Casimir inequalities for a spin-(1, 1, ½, ½) Heisenberg strip with four sites, two triangles and one hexagon per cell

Each cell n ∈ ℤ has spins aₙ, bₙ, cₙ and dₙ of lengths 1, 1, ½ and ½ (ħ = 1), and

H = Σₙ [aₙ·bₙ + aₙ·dₙ + cₙ·bₙ₊₁ + bₙ·dₙ + cₙ·aₙ₊₁ + bₙ·aₙ₊₁ + dₙ·cₙ₊₁].

Bound the ground-state energy per cell, e, in exact rationals by adding angular momenta.

Bounds and percentage ranges are rounded outwards (lower ends down, upper ends up), but a fraction's decimal after ≈ is rounded to the nearest. The gap and percentages come from the printed bounds.

Averaged over n, let x = ⟨aₙ·bₙ⟩, y = ⟨aₙ·dₙ + cₙ·bₙ₊₁⟩/2, z = ⟨bₙ·dₙ + cₙ·aₙ₊₁⟩/2, u = ⟨bₙ·aₙ₊₁⟩ and v = ⟨dₙ·cₙ₊₁⟩, so that e = x + 2y + 2z + u + v. A block here is two groups of spins, with one coupling inside each and one between them. The pairs in a group of total length A add up to [A(A + 1) − Σs(s + 1)]/2, and groups of lengths A ≥ B have a scalar product in [−B(A + 1), AB]. A block's lowest level, averaged over its images under the lattice's symmetries, is a linear inequality on the means, and a linear program combines these.

Single bonds give x ≥ −2, y ≥ −1, z ≥ −1, u ≥ −2 and v ≥ −3/4, so e ≥ −2 − 2 − 2 − 2 − 3/4 = −35/4 = −8.75.

Blocks of three spins:
- (a₁ + b₁ + d₁)² ≥ 3/4 (spin ½ or more) puts its three pairs' sum at or above (3/4 − 2×2 − 3/4)/2, so x + y + z ≥ −2 (the last optimum had −4).
- a₂·(b₁ + d₂) ≥ −1×(3/2 + 1), so y + u ≥ −5/2 (was −3).
- d₁·(b₁ + c₂) ≥ −½×(3/2 + 1), so z + v ≥ −5/4 (was −7/4).
Then e = (x + y + z) + (y + u) + (z + v) ≥ −2 − 5/2 − 5/4 = −23/4 = −5.75. An optimal point is x = −1, y = −1/2, z = −1/2, u = −2, v = −3/4. Such blocks of four, five or six gain nothing in x, y, z, u and v alone.

Bring in the uncoupled p = ⟨bₙ·cₙ + dₙ·aₙ₊₁⟩/2, which must cancel in the end:
- With b₁ + d₁ of length ½ or 3/2, (a₁ + a₂)·(b₁ + d₁) + 2 b₁·d₁ is at least −3/2 − 2 = −7/2 or −9/2 + 1 = −7/2, so x + y + 2z + u + p ≥ −7/2.
- d₁·(a₁ + c₂) ≥ −½×(3/2 + 1), so y + v ≥ −5/4.
- b₁·c₁ ≤ ½×1, so p ≤ 1/2.
Then e = (x + y + 2z + u + p) + (y + v) − p ≥ −7/2 − 5/4 − 1/2 = −21/4 = −5.25. An optimal point is x = −1/2, y = −1/2, z = −1/2, u = −2, v = −3/4, p = 1/2.

Bring in the uncoupled q = ⟨aₙ·aₙ₊₁ + bₙ·bₙ₊₁⟩/2, r = ⟨cₙ·dₙ₊₁⟩ and t = ⟨bₙ·dₙ₊₁ + cₙ·aₙ₊₂⟩/2, which must cancel in the end:
- With b₁ + c₁ + b₂ + d₂ of length 0, 1, 2 or 3, 3 a₂·(b₁ + c₁ + b₂ + d₂) + b₁·c₁ + b₁·b₂ + b₁·d₂ + c₁·b₂ + c₁·d₂ + b₂·d₂ is at least 0 − 11/4 = −11/4, −6 − 7/4 = −31/4, −9 + 1/4 = −35/4 or −12 + 13/4 = −35/4, so 3x + 4y + 4z + 3u + p + q + r + t ≥ −35/4.
- With c₁ + b₂ + d₂ of length 0, 1 or 2, −2 b₁·(c₁ + b₂ + d₂) + c₁·b₂ + c₁·d₂ + b₂·d₂ is at least 0 − 7/4 = −7/4, −2 − 3/4 = −11/4 or −4 + 5/4 = −11/4, so y + z − 2p − 2q + r − 2t ≥ −11/4.
- c₁·d₂ ≤ ½×½, so r ≤ 1/4.
Then e = (1/3)(3x + 4y + 4z + 3u + p + q + r + t) + (1/6)(y + z − 2p − 2q + r − 2t) + (1/2)(y + v) + (1/2)(z + v) − (1/2)r ≥ −35/12 − 11/24 − 5/8 − 5/8 − 1/8 = −19/4 = −4.75. An optimal point is x = −2/5, y = −1/2, z = −1/2, u = −8/5, v = −3/4, p = 1/6, q = 2/3, r = 1/4, t = 1/6.

All two-group blocks of up to six among seven consecutive spins (ordered a₁, b₁, c₁, d₁, a₂, …), with 15 unknowns, give e ≥ −91/20 = −4.55 from 9 inequalities, a separate certificate that is not printed. The uncoupled p, q, r and t were picked with hindsight, by trying subsets of the means in this program's certificate.

From above, take products of blocks in which two groups at full length are coupled to their least total spin. The projection theorem gives the moments, and a bond between blocks has their product. Periods of 1 and 2 cells were searched.
- Single spins, repeated every cell: point a₁, c₁ up and b₁, d₁ down. Then x = −1, y = −1/2, z = 1/2, u = −1 and v = −1/4, so e ≤ −9/4 = −2.25.
- Pairs, repeated every cell: couple d₁ with c₂ to a singlet, so that ⟨d₁·c₂⟩ = −3/4; point a₁ up and b₁ down. Then x = −1, y = 0, z = 0, u = −1 and v = −3/4, so e ≤ −11/4 = −2.75.
- Up to four spins, repeated every cell: couple b₁ + c₁ (spin 3/2) with d₁ + a₂ (spin 3/2) to a singlet, so that, for example, ⟨b₁·a₂⟩ = −5/3, ⟨c₁·d₁⟩ = −5/12 and ⟨b₁·d₁⟩ = −5/6. Then x = 0, y = 0, z = −5/6, u = −5/3 and v = 0, so e ≤ −10/3 ≈ −3.3333.

Numerically, weighted clusters of 10 spins certify e ≥ −4.199 (0.4 s for the best cluster tried), and a matrix-product state of bond dimension 32 certifies e ≤ −3.929 (2 s). The gap between the rational bounds −91/20 (from all two-group blocks) and −10/3 is 1.217, about 31% of |e| ≈ 3.929. By the numerical bounds, the rational lower bound's own error is 28 to 52% of that gap.

The matrix-product state has x = −0.616, y = −0.188, z = −0.473, u = −1.525, v = −0.467, p = 0.301, q = 0.417, r = 0.148 and t = 0.121 (uncertified). Its excess over −19/4, which includes its own error, is the sum of each inequality's slack times its multiplier:

inequality | slack | multiplier | product
3x + 4y + 4z + 3u + p + q + r + t ≥ −35/4 | 0.670 | 1/3 | 0.223
y + z − 2p − 2q + r − 2t ≥ −11/4 | 0.559 | 1/6 | 0.093
y + v ≥ −5/4 | 0.595 | 1/2 | 0.298
z + v ≥ −5/4 | 0.310 | 1/2 | 0.155
r ≤ 1/4 | 0.102 | 1/2 | 0.051

These products, from the rounded means, add up to 0.820.